Heat-bath dynamics of a binary source with two bits of memory

A doubly infinite stationary sequence of bits continues with a 1 after 00, 01, 10 and 11 with probabilities 1/3, 1/4, 3/4 and 1/2. At rate 1 each site is redrawn given all the others. Bound the generator's gap Δ in equilibrium.

All bounds are rounded outwards (lower ones down, upper ones up), and net rates are rounded down. The percentage width comes from the printed bounds, as does the percentage after “at least”, which is rounded down.

Minus the generator is H = Σhᵢ, with projectors hᵢ = 1 − (conditional average over site i). In each context, with a dot for that site, the odds of 0:1 are
128:27 in 00·00
64:81 in 00·01 10·00
4:1 in 00·10 01·00
4:3 in 00·11 11·00
2:3 in 01·01 10·10
27:4 in 01·10
9:4 in 01·11 11·10
32:243 in 10·01
2:9 in 10·11 11·01
3:4 in 11·11

Path coupling gives Δ ≥ κ if a one-site difference between two copies always heals faster, by κ, than it spreads. It spreads to a neighbour at the difference of that neighbour's two flip rates. The worst contexts, one for each net rate:
context | healing rate | spreading rates at offsets −2,−1,1,2 | net
1010·1111 | 1 | 2592/7975, 19/65, 11/91, 24/91 | −0.00194
1011·1101 | 1 | 12/55, 19/65, 19/65, 12/55 | −3/143
0011·1101 | 1 | 8/35, 19/65, 19/65, 12/55 | −0.0314
0011·1100 | 1 | 8/35, 19/65, 19/65, 8/35 | −19/455
0010·1111 | 1 | 1728/4495, 19/65, 11/91, 24/91 | −0.0614
So it fails.

On 2 free sites (in parentheses) between fixed ones, the slowest blocks of H are
00(00,01,10,11)10 (and 1 more with this spectrum): [[22/29,−1/5,−81/145,0], [−4/5,43/35,0,−3/7], [−64/145,0,2564/4495,−4/31], [0,−4/7,−27/31,313/217]], eigenvalues 0, 0.904, 1.10, 2
00(00,01,10,11)11 (and 1 more with this spectrum): [[13026,−5655,−7371,0], [−7540,13195,0,−5655], [−5824,0,9884,−4060], [0,−7540,−9135,16675]]/13195, eigenvalues 0, 0.875, 1.13, 2
01(00,01,10,11)10: [[78,−39,−39,0], [−26,46,0,−20], [−26,0,46,−20], [0,−45,−45,90]]/65, eigenvalues 0, 46/65, 84/65, 2
01(00,01,10,11)11 (and 1 more with this spectrum): [[7098,−4095,−3003,0], [−910,2450,0,−1540], [−2002,0,4862,−2860], [0,−3465,−2145,5610]]/5005, characteristic polynomial x(x − 2)(5005x² − 10010x + 4644), eigenvalues 0, 0.731, 1.27, 2
11(00,01,10,11)11: [[126,−63,−63,0], [−14,58,0,−44], [−14,0,58,−44], [0,−33,−33,66]]/77, eigenvalues 0, 58/77, 96/77, 2

On 3 free sites, the slowest blocks of H are
00(000,001,010,011,100,101,110,111)00: eigenvalues 0, 0.635, 0.996, 1.35, 1.73, …
00(000,001,010,011,100,101,110,111)10 (and 1 more with this spectrum): eigenvalues 0, 0.634, 1.00, 1.32, 1.61, …
00(000,001,010,011,100,101,110,111)11 (and 1 more with this spectrum): eigenvalues 0, 0.602, 1.03, 1.33, 1.61, …
01(000,001,010,011,100,101,110,111)01 (and 1 more with this spectrum): eigenvalues 0, 0.619, 0.989, 1.35, 1.68, …
01(000,001,010,011,100,101,110,111)10: eigenvalues 0, 0.653, 1.08, 1.21, 1.50, …
01(000,001,010,011,100,101,110,111)11 (and 1 more with this spectrum): eigenvalues 0, 0.602, 1.11, 1.25, 1.53, …
10(000,001,010,011,100,101,110,111)11 (and 1 more with this spectrum): eigenvalues 0, 0.602, 1.02, 1.36, 1.66, …
11(000,001,010,011,100,101,110,111)11: eigenvalues 0, 0.559, 1.12, 1.28, 1.54, …

A short certificate, checked exactly, is M = 0.5{h₁,h₂} + 0.5{h₂,h₃} + {h₁,h₃} + ΣᵢΣ_P aᵢ(P) Pᵢ ≥ 0, where h = ΣP, with one projector P for each context:
context | a₁, a₂, a₃ | 1 − Σa
00·00 | 0.42, −0.02, 0.42 | 0.18
00·01 | 0.33, 0.04, 0.45 | 0.18
00·10, 01·00 | 0.4, 0.05, 0.37 | 0.18
00·11 | 0.1, 0.1, 0.62 | 0.18
01·01 | 0.5, 0.13, 0.19 | 0.18
01·10 | 0.3, 0.15, 0.37 | 0.18
01·11 | 0.29, 0.19, 0.34 | 0.18
10·00 | 0.44, 0.04, 0.34 | 0.18
10·01 | 0.33, 0.16, 0.33 | 0.18
10·10 | 0.2, 0.13, 0.49 | 0.18
10·11 | 0.06, 0.1, 0.66 | 0.18
11·00 | 0.6, 0.13, 0.09 | 0.18
11·01 | 0.64, 0.12, 0.06 | 0.18
11·10 | 0.34, 0.2, 0.28 | 0.18
11·11 | 0.3, 0.2, 0.32 | 0.18
The anticommutators have total weight 1 at each distance up to 2, as in H², and farther terms commute and have products ≥ 0. So the translates of M add up to at most H² − 0.18H, and Δ ≥ 0.18.

The transfer matrix on 00, 01, 10, 11 is [[8,4,0,0], [0,0,9,3], [3,9,0,0], [0,0,6,6]]/12. From (x − 1)(48x³ − 8x² − 19x + 5) = 0 its top eigenvalue is 1, with left vector (3, 4, 4, 2) and right (1, 1, 1, 1). So P(000) = 2/13, P(001) = 1/13, P(010) = 3/13, P(011) = 1/13, P(100) = 1/13, P(101) = 3/13, P(110) = 1/13, P(111) = 1/13.

Upper bounds. A test function Σₓe^(ikx)uₓ gives Δ ≤ f/S, its Dirichlet form over its variance, per site. Below, [w] is 1 where the string w occurs and 0 elsewhere. For u = [0] at k = π, f sums probability × rate × |change|² over one direction of each move that contributes: 00(1→0)00 3/208 × 128/155 × 1; 00(1→0)01 9/208 × 64/145 × 1; 00(1→0)10 1/104 × 4/5 × 1; 00(1→0)11 1/104 × 4/7 × 1; 10(1→0)00 9/208 × 64/145 × 1; 10(1→0)01 27/208 × 32/275 × 1; 10(1→0)10 3/104 × 2/5 × 1; 10(1→0)11 3/104 × 2/11 × 1; 01(1→0)00 1/104 × 4/5 × 1; 01(1→0)01 3/104 × 2/5 × 1; 01(1→0)10 1/52 × 27/31 × 1; 01(1→0)11 1/52 × 9/13 × 1; 11(1→0)00 1/104 × 4/7 × 1; 11(1→0)01 3/104 × 2/11 × 1; 11(1→0)10 1/52 × 9/13 × 1; 11(1→0)11 1/52 × 3/7 × 1. S is the Fourier sum of the covariances at all distances. The best few distinct bounds from each length of string, with k the best multiple of π/2 or π/3 for each u:
u | mean | covariance at distance 0, 1, … | k | S | f | Δ ≤
[0] | 7/13 | 42/169, −10/169, 16/169 | π | 85/104 | 0.177 | 0.217
[00] | 3/13 | 30/169, 17/169, 25/507 | 0 | 1320/2197 | 0.3208 | 0.534
[01] | 4/13 | 36/169, −16/169, 53/676 | π | 11/13 | 0.2367 | 0.280
[010] | 3/13 | 30/169, −9/169, 207/2704 | π | 285/416 | 0.197 | 0.288
[101] | 3/13 | 30/169, −9/169, 207/2704 | π | 69/104 | 0.184 | 0.278
[0101] | 9/52 | 387/2704, −81/2704, 729/10816, −81/2704 | π | 1791/3328 | 0.2002 | 0.373
Optimizing u on 3, 4, 5, 7, 9 sites (4, 8, 16, 64, 256 parameters, 0.4 s) gives Δ ≤ 0.2153, 0.2152, 0.2150, 0.2149, 0.2149 at k = π.

Lower bounds. Let εₘ be the least nonzero level of m consecutive terms with the worst fixed boundary. Terms more than 2 apart commute, so their products are ≥ 0, and ‖h‖ ≤ 1. Squaring the block and adding its translates, as Knabe did, then gives Δ ≥ (mεₘ − 2²)/(m − 2), which no length below makes positive. More flexibly, a semidefinite program makes Σᵢⱼhᵢhⱼ/(m − |i − j|) − γΣhᵢ/m + Y⊗1 − 1⊗Y ≥ 0 on the block, where Y acts on the excited states of m − 1 terms, within each class of strings that they connect. Over all translates Y cancels and only distant products are missing, so H² ≥ γH and Δ ≥ γ.
m | largest matrix | εₘ ≥ | that boundary | unknowns in Y | γ | seconds
3 | 8 | 0.5592 | 11…11 | 96 | 0.188 | 0.06
4 | 16 | 0.4426 | 11…11 | 448 | 0.2075 | 0.2
5 | 32 | 0.3872 | 11…11 | 1920 | 0.2089 | 2
6 | 64 | 0.3421 | 11…11 | – | not run | 0.04
7 | 128 | 0.3186 | 11…11 | – | not run | 0.1
8 | 256 | 0.2977 | 11…11 | – | not run | 0.6

What mattered at m = 5. Each version of that inequality is limited by a worst block state (uncertified), whose products at distance 0, 1, … add up to about the best γ, in units of its energy. With Y = 0 it has 16, 18, 32, 18, 16% of its energy on successive terms, whereas Y forces equal shares.
version | % of its energy in the leading contexts | products by distance | γ
Y = 0 | 11·11: 23, 01·11: 13, 11·10: 13, 10·11: 9, the rest: 42 | 1.0000, −0.3116, −0.6039, 0.0010, 0.0008 | 0.0862
no products beyond distance 2 | 00·01: 10, 10·00: 10, 01·01: 9, 10·10: 9, the rest: 62 | 1.000, −0.204, −0.587 | 0.2088
full | 00·01: 10.6, 10·00: 10.6, 01·01: 8.8, 10·10: 8.8, the rest: 61.2 | 1.000, −0.204, −0.587, ≈0, ≈0 | 0.2089

So 0.2089 ≤ Δ ≤ 0.2149, a width of 2.8% of the upper bound. The level ε₈ exceeds Δ by at least 38%.